Order of two Bloch levels at k = (1/2, 1/2, 0) in a body-centred tetragonal lattice with space group I4̄c2

A particle in the infinite continuum has H = −∇² + V, with

V = 4 C₁ − 2.5 C₂
C₁ = sin 2x sin y sin z + sin x sin 2y sin z
C₂ = cos 2x sin 2z − cos 2y sin 2z

The coordinates are the phases bᵢ·r of the conventional cell's reciprocal basis, so ∇² = ∂x² + ∂y² + 1.5∂z², with energies in units of ħ²b₁²/2m. Reciprocal vectors G = (h, j, l) have integer entries with h + j + l even, and |G|² = h² + j² + 1.5l².

At Bloch vector k = (1/2, 1/2, 0), sector A is even under (x, y, z) → (−x, −y, z) and (−y, −x, −z + π). Sector B is odd under (−x, −y, z) and (−y, −x, −z + π). Bound their lowest levels, E_A and E_B, and Δ = E_B − E_A.

Bounds are rounded outwards (lower ones down, upper ones up), and each term in a sum's upper bound is rounded up. Percentages and bounds on Δ come from the printed numbers.

Term by term V ≥ −(4×2 + 2.5×2) = −13, and subdividing the cell proves V ≥ v = −6.79.

Sector A has symmetrized waves of kinetic energy 0.5, 2, 2.5, …, of which seven are needed.

function | kinetic energy t | mean square
f₁ = cos(x/2 + y/2) | 0.5 | 1/2
f₂ = cos(3x/2 + y/2) sin z + cos(x/2 + 3y/2) sin z | 4 | 1/2
f₃ = cos(3x/2 − 3y/2) sin z | 6 | 1/4
f₄ = cos(5x/2 − y/2) sin z + cos(x/2 − 5y/2) sin z | 8 | 1/2
f₅ = cos(3x/2 − y/2) sin 2z − cos(x/2 − 3y/2) sin 2z | 8.5 | 1/2
f₆ = cos(5x/2 + 3y/2) sin z + cos(3x/2 + 5y/2) sin z | 10 | 1/2
f₇ = cos(5x/2 + y/2) sin 2z − cos(x/2 + 5y/2) sin 2z | 12.5 | 1/2

C₁f₁ = −(1/4) f₂ + (1/2) f₃ + (1/4) f₄ − (1/4) f₆
C₂f₁ = (1/2) f₅ + (1/2) f₇
Vf₁ = −f₂ + 2 f₃ + f₄ − 1.25 f₅ − f₆ − 1.25 f₇

So f₁ has energy θ = 0.5, and squared couplings (after normalization) w₂ = 1² = 1, w₃ = 2²/2 = 2, w₄ = 1² = 1, w₅ = 1.25² = 1.5625, w₆ = 1² = 1 and w₇ = 1.25² = 1.5625. Orthogonal to f₁, H ≥ t + v ≥ 2 − 6.79 = −4.79. By the Schur complement, any E below −4.79 with Σ w/(t + v − E) ≤ θ − E is a lower bound. At E = −4.8 the sum is 1/2.01 + 2/4.01 + 1/6.01 + 1.5625/6.51 + 1/8.01 + 1.5625/10.51 ≤ 0.498 + 0.499 + 0.167 + 0.241 + 0.125 + 0.149 = 1.679, and θ − E = 5.3, so E_A ≥ −4.8. Temple's inequality gives nothing from f₁, since −4.79, the bound on the sector's second level, doesn't exceed θ. V averages 0 in f₃, so f₁ + u f₃ has energy (0.5 + 2 u + 3 u²)/(1 + 0.5 u²), and u = −0.34 gives E_A ≤ 0.16.

Sector B starts at t = 0.5, 2, 2.5, …, of which six are needed.

function | t | mean square
g₁ = sin(x/2 + y/2) | 0.5 | 1/2
g₂ = sin(3x/2 + y/2) sin z + sin(x/2 + 3y/2) sin z | 4 | 1/2
g₃ = sin(5x/2 − y/2) sin z − sin(x/2 − 5y/2) sin z | 8 | 1/2
g₄ = sin(3x/2 − y/2) sin 2z + sin(x/2 − 3y/2) sin 2z | 8.5 | 1/2
g₅ = sin(5x/2 + 3y/2) sin z + sin(3x/2 + 5y/2) sin z | 10 | 1/2
g₆ = sin(5x/2 + y/2) sin 2z − sin(x/2 + 5y/2) sin 2z | 12.5 | 1/2

C₁g₁ = (1/4) g₂ + (1/4) g₃ − (1/4) g₅
C₂g₁ = −(1/2) g₄ + (1/2) g₆
Vg₁ = g₂ + g₃ + 1.25 g₄ − g₅ − 1.25 g₆

Here θ = 0.5, and w₂ = 1² = 1, w₃ = 1² = 1, w₄ = 1.25² = 1.5625, w₅ = 1² = 1 and w₆ = 1.25² = 1.5625. E must stay below 2 − 6.79 = −4.79. At E = −4.8 the sum is 1/2.01 + 1/6.01 + 1.5625/6.51 + 1/8.01 + 1.5625/10.51 ≤ 0.498 + 0.167 + 0.241 + 0.125 + 0.149 = 1.180, and θ − E = 5.3, so E_B ≥ −4.8. Temple fails, as −4.79 ≤ θ. V averages 0 in g₂, so g₁ + u g₂ has energy (0.5 + 2 u + 4 u²)/(1 + u²), and u = −0.27 gives E_B ≤ 0.24.

So far −4.96 ≤ Δ ≤ 5.04, which leaves the order open. Now let P project on a sector's n functions of least kinetic energy, listed above or not. Ritz's upper bound ignores the rest. Schur's lower bound keeps the couplings to them, but lowers V to −6.79 among them. Aronszajn's lowers W = V + 6.79 ≥ 0 to WP(PWP)⁻¹PW, and also bounds the second level, which Temple's inequality needs.

sector | n | Ritz (upper) | Schur | Aronszajn | Temple | (upper − best lower)/splitting | time
A | 1 | 0.50 | −4.80 | −4.80 | no bound | 3023% | 5 ms
A | 3 | 0.50 | −3.27 | −2.98 | no bound | 1985% | 4 ms
A | 7 | −0.08 | −1.66 | −1.30 | no bound | 696% | 5 ms
A | 16 | −0.52 | −0.86 | −0.82 | −9.80 | 171% | 6 ms
A | 37 | −0.678 | −0.712 | −0.710 | −1.705 | 18% | 9 ms
A | 85 | −0.7018 | −0.7040 | −0.7039 | −0.8046 | 1.2% | 23 ms
A | 190 | −0.703584 | −0.703610 | −0.703609 | −0.705758 | 0.014% | 83 ms
A | 275 | −0.70360603 | −0.70360703 | −0.70360703 | −0.70372080 | 0.00057% | 0.2 s
B | 1 | 0.50 | −4.80 | −4.80 | no bound | 3023% | 4 ms
B | 3 | 0.50 | −3.61 | −3.06 | no bound | 2031% | 4 ms
B | 7 | 0.11 | −1.55 | −1.16 | no bound | 724% | 4 ms
B | 16 | −0.33 | −0.68 | −0.64 | −2.60 | 177% | 6 ms
B | 37 | −0.503 | −0.538 | −0.535 | −0.931 | 18% | 9 ms
B | 85 | −0.5259 | −0.5288 | −0.5287 | −0.5853 | 1.6% | 25 ms
B | 190 | −0.528272 | −0.528292 | −0.528292 | −0.529046 | 0.011% | 85 ms
B | 275 | −0.5282886 | −0.5282898 | −0.5282898 | −0.5283492 | 0.00068% | 0.2 s

Hence 0.17531623 ≤ Δ ≤ 0.17531843, and A is lower. Among all the levels at this k (uncertified), E_A is band 1 and E_B is band 2.

First-order perturbation theory gives Δ = 0, missing the splitting. Second order gives 0.5 − 1/3.5 − 2/5.5 − 1/7.5 − 1.5625/8 − 1/9.5 − 1.5625/12 ≈ −0.7135 for A, which is provably too low, by about 5.6% of |Δ|. For B it gives 0.5 − 1/3.5 − 1/7.5 − 1.5625/8 − 1/9.5 − 1.5625/12 ≈ −0.3498, which is provably too high, by about 102% of |Δ|.

Against E_B ≈ −0.528, at n = 7 the Ritz value, 0.103, is 0.631 too high and the Schur bound, −1.545, is 1.017 too low. The omitted part of the state has mean kinetic energy 9.7 and mean potential −1.5 (uncertified), where the bound assumes −6.79. Giving every omitted function the least of their kinetic energies, 6.5, makes the Schur bound −2.721, which multiplies its error by 2.2. Using the floor −13 instead makes the Schur bound −6.619, which multiplies its error by 6.0.